Seven pairs in 14 uncorrelated levels, with a coupling of finite range in energy

A grain has 14 twofold levels at ε₁, …, ε₁₄ = 0, 0.8, 0.9, 2.6, 3, 3, 4.8, 5.7, 6.3, 6.9, 8.1, 10.4, 12.9, 13. With b_i† creating a pair in level i and n_i = b_i†b_i = 0 or 1, H = Σ 2ε_i n_i − Σ G_ij b_i†b_j, where G_ij = 1 for |i − j| ≤ 2 and 0 beyond. Bound the lowest energy E of 14 electrons that are all paired (3,432 states).

After allowing for any numerical error, bounds are rounded outwards (lower ones down, upper ones up). Gaps come from the printed numbers.

The best single filling of seven levels gives E ≤ 30.2 − 7 = 23.2. Second-order perturbation theory lowers that by 1²/1.8 + 1²/3 + 1²/5.4 ≈ 1.074, to 22.126, which the bounds below show to be over E. ⟨H⟩ is linear in the positive matrix P_ij = ⟨b_i†b_j⟩ of trace 7, and a single pair's energies are ≥ −2.30, 0.30, 1.52, 3.00, …, so E ≥ 7·(−2.30) = −16.10. Yang's cap of 7·8/14 = 4 on P's eigenvalues gives E ≥ 4·(−2.30) + 3·0.30 ≥ −8.30.

Projected BCS gives E ≤ 21.630 and diagonalization gives E ≤ 21.583, a gain of 1.617 on the single filling, and gaps are shares of that. Minimizing ⟨H⟩ under more and more conditions that every state obeys (⪰ 0 marks a Gram matrix) gives lower bounds:
(1) P ⪰ 0, ⟨n_i⟩ ≤ 1 and Σ⟨n_i⟩ = 7 (105 moments, 20 ms): E ≥ −0.085, gap 1340%. This optimum has |P(1,2)| = 1.00, above √((1 − ⟨n₁⟩)(1 − ⟨n₂⟩)) = √((1 − 1.00)(1 − 1.00)), which (2) forbids.
(2) Holes, ⟨b_i b_j†⟩ ⪰ 0 (105 moments, 20 ms): E ≥ 20.732, gap 53%.
(3) Positive density matrices for all 91 sets of two levels (196 moments, 0.2 s): E ≥ 20.732, no gain to these digits.
(4) ⟨n_i n_j⟩ ⪰ 0 and Σ_j ⟨n_i n_j⟩ = 7⟨n_i⟩ (196 moments, 0.2 s): E ≥ 21.501, gap 5.1%.
(5) The 28 matrices ⟨m b_i†b_j + (1 − m) b_j b_i†⟩ ⪰ 0, with m = n_k or 1 − n_k and i, j ≠ k (196 moments, 0.3 s): E ≥ 21.501, no gain to these digits.
(6) Both halves of (5) separately, with Σ_(k≠i,j) ⟨n_k b_i†b_j⟩ = 6 P_ij for i ≠ j (1,288 moments, 2 s): E ≥ 21.524, gap 3.6%.
At (5), dropping (2) gives 21.501, (3) gives 20.926 and (4) gives 21.398.

Some of the moments at some of these optima (uncertified), beside the trial states':
optimum | (1) | (2) | (4) | (6) | projected BCS | diagonalization
⟨n₁⟩ | 1.00 | 1.00 | 1.00 | 1.00 | 1.00 | 1.00
⟨n₄⟩ | 1.00 | 0.93 | 0.99 | 0.99 | 0.99 | 0.99
⟨n₅⟩ | 1.00 | 0.80 | 0.94 | 0.94 | 0.96 | 0.96
⟨n₆⟩ | 1.00 | 0.66 | 0.89 | 0.90 | 0.92 | 0.91
⟨n₇⟩ | 0.74 | 0.51 | 0.54 | 0.55 | 0.58 | 0.57
⟨n₈⟩ | 0.20 | 0.49 | 0.34 | 0.34 | 0.31 | 0.32
⟨n₉⟩ | 0.06 | 0.44 | 0.21 | 0.20 | 0.17 | 0.18
⟨n₁₀⟩ | 0.01 | 0.15 | 0.07 | 0.07 | 0.05 | 0.05
⟨n₁₁⟩ | 0.001 | 0.03 | 0.01 | 0.01 | 0.01 | 0.01
P(7,1) | 0.86 | 0.01 | 0.004 | 0.004 | 0.002 | 0.003
P(7,6) | 0.86 | 0.41 | 0.21 | 0.20 | 0.16 | 0.17
P(7,8) | 0.38 | 0.50 | 0.33 | 0.33 | 0.36 | 0.34
P(7,9) | 0.20 | 0.47 | 0.30 | 0.29 | 0.28 | 0.29
P(7,14) | 0.0005 | 0.003 | 0.001 | 0.002 | 0.001 | 0.001
P's top eigenvalue | 7.00 | 2.41 | 1.47 | 1.46 | 1.41 | 1.41

So E is 21.524 to 21.583, with the lower bound from step (6), whose own certificate isn't printed. Other sectors are bounded by separate runs of step (6) and of the trial states. With levels 7 and 8 blocked by single electrons (energy 4.8 + 5.7) and six pairs in the rest, the total is 25.099 to 25.101. Breaking that pair changes the energy by 3.516 to 3.577, against 0.9 without interaction. With levels 6 and 8 blocked by single electrons (energy 3 + 5.7) and six pairs in the rest, the total is 26.531 to 26.532. Breaking that pair changes the energy by 4.948 to 5.008, against 2.7 without interaction.